Quantum Max Cut on a 3-regular graph with 12 vertices and 18 edges

On 12 qubits, hᵢⱼ = (1 − SWAPᵢⱼ)/2 projects on a singlet. Bound the top eigenvalue λ of Σ hᵢⱼ over the 18 edges 1–2, 1–8, 1–9, 2–3, 2–12, 3–4, 3–10, 4–5, 4–6, 5–6, 5–12, 6–7, 7–8, 7–11, 8–9, 9–10, 10–11, 11–12.

Bounds are rounded outwards (lower ones down, upper ones up). Percentages come from the printed bounds, and the share of λ that the matching achieves is rounded down.

Any state's score bounds λ from below. A maximum cut, {1,4,7,10,12} | {2,3,5,6,8,9,11}, misses 2–3, 5–6, 8–9, and scores 15/2 as a product state. Singlets on the matching 1–2, 3–10, 4–6, 5–12, 7–11, 8–9 leave 1/4 on the other edges, and score 6 + 12/4 = 9.

From above, a star of d edges has Σh ≤ (d+1)/2, so the positive parts of 2⟨h⟩ − 1 form a fractional matching. Its dual, yᵢ + yⱼ ≥ 1 with y = 1/2 on every vertex, gives λ ≤ (18 + 6)/2 = 12.

Squares of Hermitian operators are nonnegative, and expand by h² = h and {hᵢⱼ, hᵢₖ} = (hᵢⱼ + hᵢₖ − hⱼₖ)/2. Images are under (1 4)(2 3)(5 9)(6 8)(10 12).
  (9 − 7h₁,₂ − 3(h₂,₃ + h₂,₁₂))² = 81 − 56h₁,₂ − 30(h₂,₃ + h₂,₁₂) − 10.5(h₁,₃ + h₁,₁₂) − 4.5h₃,₁₂, weight 5, 2 images
  (2 − (h₆,₇ + h₇,₈ + h₇,₁₁))² = 4 − 2(h₆,₇ + h₇,₈ + h₇,₁₁) − 0.5(h₆,₈ + h₆,₁₁ + h₈,₁₁), weight 150
  (8 − 2h₂,₁₂ − 5(h₅,₁₂ + h₁₁,₁₂))² = 64 − 18h₂,₁₂ − 37.5(h₅,₁₂ + h₁₁,₁₂) − 5(h₂,₅ + h₂,₁₁) − 12.5h₅,₁₁, weight 8, 2 images
  (3 − 2(h₁,₈ + h₁,₉ + h₈,₉))² = 9 − 6(h₁,₈ + h₁,₉ + h₈,₉), weight 50, 2 images
The weighted sum is ≥ 0, with constant 2×5×81 + 150×4 + 2×8×64 + 2×50×9 = 3334. Dropping non-edges, each coefficient of −h should reach 300:
  1–2, 3–4: 5×56 = 280, short by 20 each
  1–8, 4–6: 50×6 = 300
  1–9, 4–5: 50×6 = 300
  2–3: 2×5×30 = 300
  2–12, 3–10: 5×30 + 8×18 = 294, short by 6 each
  5–6, 8–9: 50×6 = 300
  5–12, 9–10: 8×37.5 = 300
  6–7, 7–8: 150×2 = 300
  7–11: 150×2 = 300
  10–11, 11–12: 8×37.5 = 300
Since h ≤ 1, λ ≤ (3334 + 52)/300 < 11.2867.

Diagonalization certifies 10.1507 ≤ λ ≤ 10.1508. Measured from the lower end, the stars are 18% off and these squares 11%. At level k of a hierarchy, a semidefinite program finds the best sum of squares of degree-k polynomials in Paulis or swaps:
  Pauli level 1 (36 moments): λ ≤ 14.0105, 38% off
  swap level 1 (796 moments, 0.6 s): λ ≤ 10.6610, 5.0% off
  Pauli level 2 (796 moments, 2 s): λ ≤ 10.3495, 2.0% off

Uncertified ⟨h⟩ at swap level 1 (in brackets, the top eigenstate), for one edge of each symmetry class: 0.77 (0.81) on 1–2, 0.49 (0.32) on 1–8, 0.45 (0.47) on 1–9, 0.54 (0.41) on 2–3, 0.54 (0.53) on 2–12, 0.54 (0.59) on 5–6, 0.69 (0.58) on 5–12, 0.66 (0.69) on 6–7, 0.56 (0.40) on 7–11, 0.64 (0.67) on 10–11.

Total spin 6 scores 0. For each lower total spin S, the top eigenvalue, and its bound from swap level 1 with ⟨hS²⟩ = S(S+1)⟨h⟩ imposed:
  S = 5, irrep [11,1], dimension 12 − 1 = 11: x/2 ≈ 2.651, where x² − 7x + 9 = 0; bound 2.868
  S = 4, irrep [10,2], dimension 66 − 12 = 54: 5.024; bound 5.580
  S = 3, irrep [9,3], dimension 220 − 66 = 154: 7.194; bound 7.755
  S = 2, irrep [8,4], dimension 495 − 220 = 275: 8.864; bound 9.295
  S = 1, irrep [7,5], dimension 792 − 495 = 297: 9.855; bound 10.315
  S = 0, irrep [6,6], dimension 924 − 792 = 132: 10.151; bound 10.641
Only S = 0 and 1 have bounds reaching λ.

By the printed squares alone, the matching achieves 9/11.2867 ≥ 79.7% of λ.